The saturation field of the spin-(1, ½) Heisenberg sawtooth chain with biquadratic exchange

Each cell n ∈ ℤ has spins aₙ and bₙ of lengths 1 and ½ (ħ = 1), and

H = H₀ − h Sᶻ_total, with H₀ = Σₙ [aₙ·bₙ + bₙ·aₙ₊₁ + aₙ·aₙ₊₁ − (aₙ·aₙ₊₁)²].

Bracket h_sat, the least h at which the polarized state is a ground state.

Bounds and percentage ranges are rounded outwards (lower ends down, upper ends up), sometimes with a tiny safety margin. Excesses come from the printed numbers.

The polarized state has ⟨H₀⟩ = 2 × 1/2 + 1 − 1 = 1 per cell. A magnon (one spin lowered by a step) of momentum k costs an eigenvalue of h + T, where the Hermitian matrix T has

T_aa = −3 + 2 cos k, T_bb = −2, T_ab = 0.5√2 (1 + e^(−ik)).

With u = cos k, det(h + T) = h² + 2uh − 5h − 5u + 5. This is h(h − 3) at k = 0 and (h − 5)(h − 2) at k = π. Over all k, the largest root in h occurs at k = π. Below it a magnon lowers the energy, so h_sat ≥ h₁ = 5, where det(h + T) = 5(u + 1).

N magnons that change H₀ by E prove h_sat ≥ −E/N. A site named twice is lowered twice. On Bloch sums of the magnon pairs a₁a₁, a₁a₂, a₁a₃ and a₁a₄ with momentum 0, H₀ changes by [[−10, 4, 0, 0], [4, −6, 2, 0], [0, 2, −6, 2], [0, 0, 2, −6]], with lowest level at most −12.6644, so h_sat ≥ 6.3322, above h₁. Each row below limits the span from the first magnon to the last, in sites ordered a₁, b₁, a₂, …, which cramps the larger N.

N | greatest span | states | momentum | mean span | h_sat ≥ | above h₁?
2 | 48 | 97 | 0 | 0.7 | 6.3497 | yes
3 | 24 | 600 | π | 10.4 | 5.8843 | yes
4 | 12 | 644 | 0 | 8.1 | 6.1609 | yes
5 | 8 | 404 | π | 7.4 | 5.1024 | yes
6 | 6 | 144 | π | 5.5 | 3.7381 | no

The two magnons favour a₁a₁ (67%), a₁a₂ (29%) and a₁a₃ (3.0%), with the rest spread over other configurations.

From above, H is the sum of the translates of

K = a₁·b₁ + b₁·a₂ + a₁·a₂ − (a₁·a₂)² − h[(1/2) (aᶻ₁ + aᶻ₂) + bᶻ₁],

whose polarized state lies below all its states with 1, 2, 3 and 4 magnons beyond h ≈ 5.000, 7.00000, 3.500 and 1.200 respectively (no larger number needs more than the highest of these), so h_sat ≤ 7.00001. Longer runs of sites, and added terms that cancel between translates, give these upper bounds:

best cluster tried of each length | equal shares | best terms added | excess over 6.3497 | time
a₁b₁a₂ | 7.00001 | 7.00001 | 10% | 0.05 s
a₁…b₂ | 7.095 | 7.00001 | 10% | 0.07 s
a₁…a₃ | 7.849 | 6.564 | 3.4% | 0.1 s
a₁…b₃ | 7.718 | 6.564 | 3.4% | 0.2 s
a₁…a₄ | 7.722 | 6.422 | 1.1% | 1 s

So 6.3497 ≤ h_sat ≤ 6.422, which exceeds h₁ by 26.9 to 28.5%. The lower bound comes from the row with N = 2 and greatest span 48, and the upper from the row a₁…a₄, by separate certificates that are not printed.

With coupling g on (aₙ·aₙ₊₁)², and 2, 3 and 4 magnons kept within spans of only 32, 16 and 10 sites, which can understate or hide their binding:

g | h₁ | reached at | from 2 to 4 magnons | best upper bound on a₁…b₃
−0.25 | 5 | k = π | not needed | 5.0001
−0.5 | 5 | k = π | 5.2323 (N = 2) | 5.3805
−1.5 | 5 | k = π | 7.5546 (N = 2) | 7.7760
−2 | 5 | k = π | 8.7809 (N = 2) | 9.0027
−3 | 5 | k = π | 11.2559 (N = 2) | 11.4749